Relaxation rate of a birth–death process with inflow

A count n = 0, 1, 2, … rises by one at rate b(n) = 16 (inflow) and falls by one at rate d(n) = 4n + 0.25n(n − 1) + 0.05n(n − 1)(n − 2) (decay + pairwise competition + three-body loss). Bound the generator's gap Δ, with no cut-off on n.

Bounds are rounded outwards (lower ones down, upper ones up), and the constant B in Hardy's inequality is rounded up. Percentages come from the printed bounds.

For any observable f, the differences f(n+1) − f(n) decay under a tridiagonal matrix whose row n is −d(n), a(n) = b(n) + d(n+1), −b(n+1). Constants drop out, so its lowest level is Δ. A positive trial vector with successive ratios v(n) gives Chen's Barta-type bound Δ ≥ inf κ(n), κ = a(n) − d(n)/v(n−1) − b(n+1)v(n).
With v = 1, κ = 0.15n² + 0.35n + 4, and runs 4, 4.5, 5.3, 6.4, 7.8, 9.5, …. Its least value is at n = 0, so Δ ≥ 4.

From π(n+1)/π(n) = b(n)/d(n+1), the equilibrium π runs 0.029, 0.12, 0.22, 0.25, 0.20, 0.11, 0.049, 0.016, 0.0041, …, with median 3. Hardy's inequality gives Δ ≥ 1/(4B), where B is the largest product of a tail's probability and the resistance Σ1/(πb) between it and the median. From the unrounded π, the largest on each side are 0.145 × 0.826 for n ≤ 1 and 0.184 × 0.559 for n ≥ 5. So Δ ≥ 1/(4 × 0.12) ≥ 2.08.

To force κ ≥ x, take p(n) = b(n+1)v(n) from the pivots p(n) = a(n) − x − b(n)d(n)/p(n−1):
n | b | d | a | p at x = 6.3, rounded down | at 6.4, up
0 | 16 | 0 | 20 | 13.7 | 13.6
1 | 16 | 4 | 24.5 | 13.5 | 13.4
2 | 16 | 8.5 | 29.8 | 13.4 | 13.3
3 | 16 | 13.8 | 36.2 | 13.4 | 13.2
4 | 16 | 20.2 | 44 | 13.5 | 13.2
5 | 16 | 28 | 53.5 | 14 | 13.2
6 | 16 | 37.5 | 65 | 15.8 | 13.2
7 | 16 | 49 | 78.8 | 22.8 | 13.1
8 | 16 | 62.8 | 95.2 | – | 12.1
9 | 16 | 79.2 | 114.5 | – | 3.38
10 | 16 | 98.5 | 137 | – | −335
As p(7) ≥ b(8), continue with v = 1. Then κ(8 + j) − 6.3 ≥ 0.15j² + 2.75j + 10.1 ≥ 0, so Δ ≥ 6.3. The pivot −335 shows that a finite block has a level at or below 6.4, so Δ ≤ 6.4.

The same two tests, with x optimized:
pivots kept | tail v | Δ ≥ | Δ ≤ | width over the best upper bound | seconds
2 | 1 | 4.39 | 14.0 | 151% | 0.04
3 | 1 | 4.92 | 10.7 | 91% | 0.03
5 | 1 | 5.94 | 7.41 | 23% | 0.04
7 | 1 | 6.327 | 6.51 | 2.9% | 0.04
9 | 1 | 6.3684 | 6.3761 | 0.12% | 0.04
10 | 1 | 6.36978 | 6.37091 | 0.018% | 0.04
12 | 1 | 6.36999 | 6.37001 | <0.001% | 0.04

So 6.36999 ≤ Δ ≤ 6.37001, a width of under 0.001% of the upper bound. Hardy reaches 33% of that bound, and v = 1 reaches 63%. The test function n has ⟨b⟩/Var n ≈ 16.0/2.42, about 1.04 times that bound (uncertified).